Ground state of 22 particles with the Coulomb repulsion 1/r on a hemisphere

22 identical classical particles lie on the part z ≥ 0 of the sphere ρ² + z² = 1 (ρ is the distance from the z axis). Each of the 231 pairs adds v = 1/r, with r the straight-line distance. Enclose the lowest energy E₀ over all configurations.

Bounds, including the cost of any other n, are rounded outwards (lower ones down, upper ones up). Gaps come from the printed bounds.

The tangent in r² at r = 1.45 gives v ≥ 1.0344 − 0.16401r² (rounded outwards). All points lie in a ball of squared radius 1, so Σ_pairs r² ≤ 484, and E₀ ≥ 159.5. A regular 22-gon at ρ = 1 has the distances 0.285, 0.563, 0.831, 1.081, 1.31, 1.511, 1.683, 1.819, 1.919, 1.98, 2. Unrounded, they give v = 3.513, 1.775, 1.204, 0.9248, 0.7635, 0.6616, 0.5944, 0.5497, 0.5211, 0.5051, 0.5000, so E₀ ≤ 247.8.

The best of 600 numerical descents (point group Cs), with its particles grouped by place on the meridian, and with distances and energies from the unrounded positions:
particles | ρ | z | azimuths φ (°) | nearest r | Σv within
2 | 0.299 | 0.954 | 20 202 | 0.598 | 1.672
7 | 0.75 to 0.82 | 0.58 to 0.66 | 35 86 136 187 241 291 341 | 0.62 to 0.66 | 20.457
13 | 1 | 0 | 0 28 56 84 111 138 166 194 222 250 277 305 332 | 0.47 to 0.48 | 72.353
Pairs between rows add 16.440 (1 with 2), 18.707 (1 with 3), 76.604 (2 with 3). The total, verified and rounded up, gives E₀ ≤ 206.233.

Let K(x, x′) = Σ_m K_m(s, s′) cos m(φ − φ′), s being the place on the meridian. If each K_m is a positive semidefinite form in a few functions of s, then Σ_ij K, with i = j included, is a sum of squares. Subtracting it and sharing the one-body terms among the pairs gives E₀ ≥ 231 min [v − 2K(x, x′) + W(x) + W(x′)] with W = −K(x, x)/21. With functions adapted to the trial configuration above, a semidefinite program picks K at sampled positions, and the minimum is then bounded rigorously on small cells that cover all positions. Its dual, the relaxed optimum, is a pair distribution that no configuration need have. The table gives its (uncertified) particle count and mean z in zones cut midway between the rows above. Gaps are relative to 22a|v′(a)| = 45.9, with a = 0.479 the median nearest distance.
functions for m = 0, 1, … | relaxed optimum | lower bound | gap | seconds
4 2 2 1 | 3.09 at 0.87, 1.75 at 0.73, 17.16 at ≈0 | 190.4 | 34% | 5.4
5 3 2 2 2 1 | 2.72 at 0.88, 4.16 at 0.67, 15.12 at ≈0 | 199.58 | 14% | 4.9
6 5 4 4 3 2 2 2 1 | 1.45 at 0.96, 6.85 at 0.65, 13.7 at ≈0 | 205.14 | 2.4% | 6.5
8 7 6 6 5 5 4 4 3 3 2 1 1 | 2 at 0.95, 6.98 at 0.62, 13.02 at ≈0 | 206.197 | 0.078% | 9.3
11 9 9 8 8 7 7 6 6 5 5 4 4 3 2 2 1 1 | 2 at 0.95, 6.99 at 0.61, 13.01 at ≈0 | 206.206 | 0.059% | 12

A harmonic costs nothing on a thin ring where its own sum vanishes. On the trial's largest row, the unrounded angles give Σ_ij cos m(φ − φ′) = 6×10⁻⁵, 0.01, 8×10⁻⁵, 0.0002, 0.003, 0.01, 0.01, 0.01, 0.0003, 0.0008, 0.25, 0.01, 168.19, 0.01 for m = 1 to 14. Most of the best kernel's gap of 0.027 is lost in passing from sampled positions to whole cells.

The number n of particles with z > cos(13π/32) ≈ 0.29 is 9 in the trial and 8.99 in the best kernel's relaxed optimum. Once n is fixed, pairs with two, one or no particles there can have separate minima. For n = 9 a new kernel gives 36 × 0.88901 + 117 × 0.89574 + 78 × 0.889822 ≥ 206.212. One more kernel is made for n = 0 to 8 together and one for n = 10 to 22 together (52 s in all), and each n takes the best bound from any kernel, the earlier ones included:
n | E, at least
0 to 6 | 207.542
7 | 207.057
8 | 206.514
9 | 206.212
10 | 206.547
11 | 207.120
12 to 22 | 207.697
Every ground state thus has n = 9, and any other n costs at least 0.28 more. In all, 206.212 ≤ E₀ ≤ 206.233, a gap of 0.046% against the tangent's 102%.